Two equal rooms joined by two doors

The hard box 0 < x < 20, 0 < y < 8 has a thin hard wall at x = 10, open for 0 < y < 3 and 4 < y < 8. Bound the lowest levels of the continuum −∇².

Bounds, including those on the lowest level's shift, are rounded outwards (lower ones down, upper ones up). Gaps and the shift come from the printed numbers.

Without the wall, the first levels are 29π²/1600 = 0.1789 and 41π²/1600 = 0.252909. With the doors shut, the first is 41π²/1600 = 0.252909. At energy E, the mode sin qy with q = mπ/8 has κ = √(q² − E), and with unit value at the wall and zero at both ends, its slope drops there by D = 2κ coth 10κ.

Weinstein's method lowers the levels by relaxing ψ = 0 on the wall to the single condition ∫gψ dy = 0. Take g = 10 on (3, 3.25), 5 on (3.25, 3.75) and 12 on (3.75, 4), so that G = ∫g sin qy dy = [10 cos(3q) − 5 cos(13q/4) + 7 cos(15q/4) − 12 cos(4q)]/q. At E = 0.227:

m | κ | D | G | G²/D ≤
1 | 0.269791i | −1.1353 | 7.7961 | −53.53
2 | 0.6244 | 1.249 | 2.828 | 6.41
3 | 1.0775 | 2.155 | −6.286 | 18.34
4 | 1.497 | 2.994 | −4.740 | 7.51
5 | 1.905 | 3.810 | 3.852 | 3.90
6 | 2.3075 | 4.615 | 5.210 | 5.89
7 | 2.7073 | 5.415 | −1.403 | 0.37
8 | 3.1053 | 6.211 | −4.302 | 2.98
9 | 3.502 | 7.004 | −0.219 | 0.01
10 | 3.898 | 7.796 | 2.617 | 0.88

The later terms add at most 4.36, for a total of at most −2.88. A negative total means that the constraint removes the one level below E, so λ₁ ≥ 0.227. From above, let ψ solve −∇²ψ = Eψ in each room. Across the doors it is piecewise linear, with 0 at the ends and 3 at 1.5, 4 at 2.5, 5 at 4.5 and 6 at 6. Its transform is F = [sin(3q/2) + 9 sin(5q/2) − 8 sin(3q) − 10 sin(4q) + 28/3 sin(9q/2) + 11/3 sin(6q)]/q². At E = 0.231:

m | κ | D | F | F²D ≤
1 | 0.277105i | −1.4266 | 15.5271 | −343.9
2 | 0.6212 | 1.242 | −5.928 | 43.7
3 | 1.0756 | 2.151 | 7.659 | 126.2
4 | 1.4955 | 2.991 | 3.624 | 39.3
5 | 1.904 | 3.808 | −3.366 | 43.2
6 | 2.3067 | 4.613 | −2.601 | 31.3
7 | 2.7066 | 5.413 | 0.313 | 0.6
8 | 3.1046 | 6.209 | 1.756 | 19.2
9 | 3.5015 | 7.003 | 0.187 | 0.3
10 | 3.8975 | 7.795 | −0.678 | 3.6

The later terms add at most 36.1, for a total of at most −0.4. This has the sign of ∫|∇ψ|² − Eψ², so λ₁ ≤ 0.231. With several functions of each kind the sums become matrices, whose negative eigenvalues count the levels. The first row below starts afresh, with a constant g on each piece of wall and a single hat function in each door, and later rows subdivide these, most finely near the wall's tips. Levels that the first row already fixes to within 0.05% are left out.

functions g, ψ | λ₁ | λ₃ | λ₅ | λ₁'s gap/shift | time
1, 2 | 0.2272 to 0.2371 | 0.452 to 0.482 | 0.650 to 0.670 | 41% | 0.1 s
4, 6 | 0.2280 to 0.2301 | 0.4550 to 0.4608 | 0.6576 to 0.6624 | 8.7% | 0.1 s
8, 14 | 0.22857 to 0.22904 | 0.4565 to 0.4579 | 0.6584 to 0.6595 | 2.0% | 0.2 s
18, 29 | 0.228755 to 0.228800 | 0.4570 to 0.4572 | 0.6587 to 0.6589 | 0.19% | 0.3 s

The shift of λ₁ from the shut room is 0.02410 to 0.02416, and the table divides by the first. This shift is also the splitting from the lowest odd state, since that ignores the doors.